Spectral gap of a quantum graph with nine vertices and 17 wires

The wires are AB, AC, AD, AF, BC, BD, BF, DG, EF, EH, FH, GI of length 1; BG, CI, DE, GH, HI of length 2. The Hamiltonian is −d²/dx², with ψ continuous and outgoing slopes that add up to zero at each vertex, so λ₁ = 0. Bound the gap λ₂. Then enclose the next levels.

Bounds are rounded outwards (lower ones down, upper ones up). Percentages and ratios come from the printed bounds.

No single cut disconnects the graph, so rearrangement compares it with a ring of the same length 22: λ₂ ≥ π²/121 ≥ 0.0815.

From above, take ψ linear on each wire, with A = −10, B = −9, C = −10, D = −6, E = 6, F = −1, G = 4, H = 12, I = 10.

wire | ℓ | ∫ψ′² | ∫ψ | ∫ψ²
AB | 1 | 1 | −19/2 | 271/3
AC | 1 | 0 | −10 | 100
AD | 1 | 16 | −8 | 196/3
AF | 1 | 81 | −11/2 | 37
BC | 1 | 1 | −19/2 | 271/3
BD | 1 | 9 | −15/2 | 57
BF | 1 | 64 | −5 | 91/3
BG | 2 | 169/2 | −5 | 122/3
CI | 2 | 200 | 0 | 200/3
DE | 2 | 72 | 0 | 24
DG | 1 | 100 | −1 | 28/3
EF | 1 | 49 | 5/2 | 31/3
EH | 1 | 36 | 9 | 84
FH | 1 | 169 | 11/2 | 133/3
GH | 2 | 32 | 16 | 416/3
GI | 1 | 36 | 7 | 52
HI | 2 | 2 | 22 | 728/3
all | 22 | 1905/2 | 1 | 1183

With its mean removed, λ₂ ≤ (1905/2)/(1183 − 1²/22) = 1397/1735 ≤ 0.8052.

On all such functions, ∫ψ′² − 0.78∫ψ² has the diagonal (2.96, 2.94, 1.46, 2.2, 1.46, 2.96, 1.44, 1.44, 0.7) and the off-diagonals −1.13 for ℓ = 1 and −0.76 for ℓ = 2. Of its pivots 2.96, 2.51, 0.057, −33.9, 1.48, 5.23, 1.62, 0.214, 0.156, one is negative, so these functions' gap exceeds 0.78. The rest of a general ψ vanishes at the vertices, adds its energy without a cross term, and costs at least π²/4. By Cauchy–Schwarz, 1/λ₂ ≤ 1/0.78 + 4/π², so λ₂ ≥ 0.5926. Dividing the wires into equal elements, the same two arguments give:

length | nodes | lower | upper | width/upper | time
1 | 14 | 0.690 | 0.743 | 7.1% | 2 ms
1/2 | 36 | 0.698 | 0.711 | 1.8% | 3 ms
1/4 | 80 | 0.6999 | 0.7031 | 0.46% | 7 ms
1/8 | 168 | 0.70035 | 0.70114 | 0.11% | 30 ms

On a wire of length ℓ, a solution of energy k² is fixed by its end values, which allows an exact count. The number of levels below k² is Σ⌊kℓ/π⌋ plus the number of negative Gaussian pivots of the vertex matrix with diagonal Σ cot kℓ and off-diagonals −1/sin kℓ.

Here every kℓ is below π, so only the pivots count.

k | pivots, A to I | count
0.83695 | 3.61, 3.00, 0.058, −45.4, 1.72, 6.31, 1.88, 0.154, 0.00012 | 1
0.83696 | 3.61, 3.00, 0.058, −45.5, 1.72, 6.31, 1.88, 0.153, −4.6×10⁻⁵ | 2

The count alone gives 0.700485 ≤ λ₂ ≤ 0.700503, and its lower bound is 8.6 times the first one.

The same count encloses the next levels, here beside Friedlander's lower bound (nπ/44)² and the levels ((n − 1)π/22)² of an interval, which are no bound in general.

n | Friedlander | interval | lower | upper
3 | 0.0458 | 0.0816 | 0.7256 | 0.7258
4 | 0.0815 | 0.184 | 1.075 | 1.076
5 | 0.127 | 0.326 | 1.447 | 1.449
6 | 0.183 | 0.510 | 2.037 | 2.038
7 | 0.249 | 0.734 | 2.165 | 2.167
8 | 0.326 | 0.999 | 2.729 | 2.730
9 | 0.412 | 1.31 | 3.542 | 3.543
10 | 0.509 | 1.65 | 4.016 | 4.017
11 | 0.616 | 2.04 | 4.357 | 4.359
12 | 0.734 | 2.47 | 4.691 | 4.692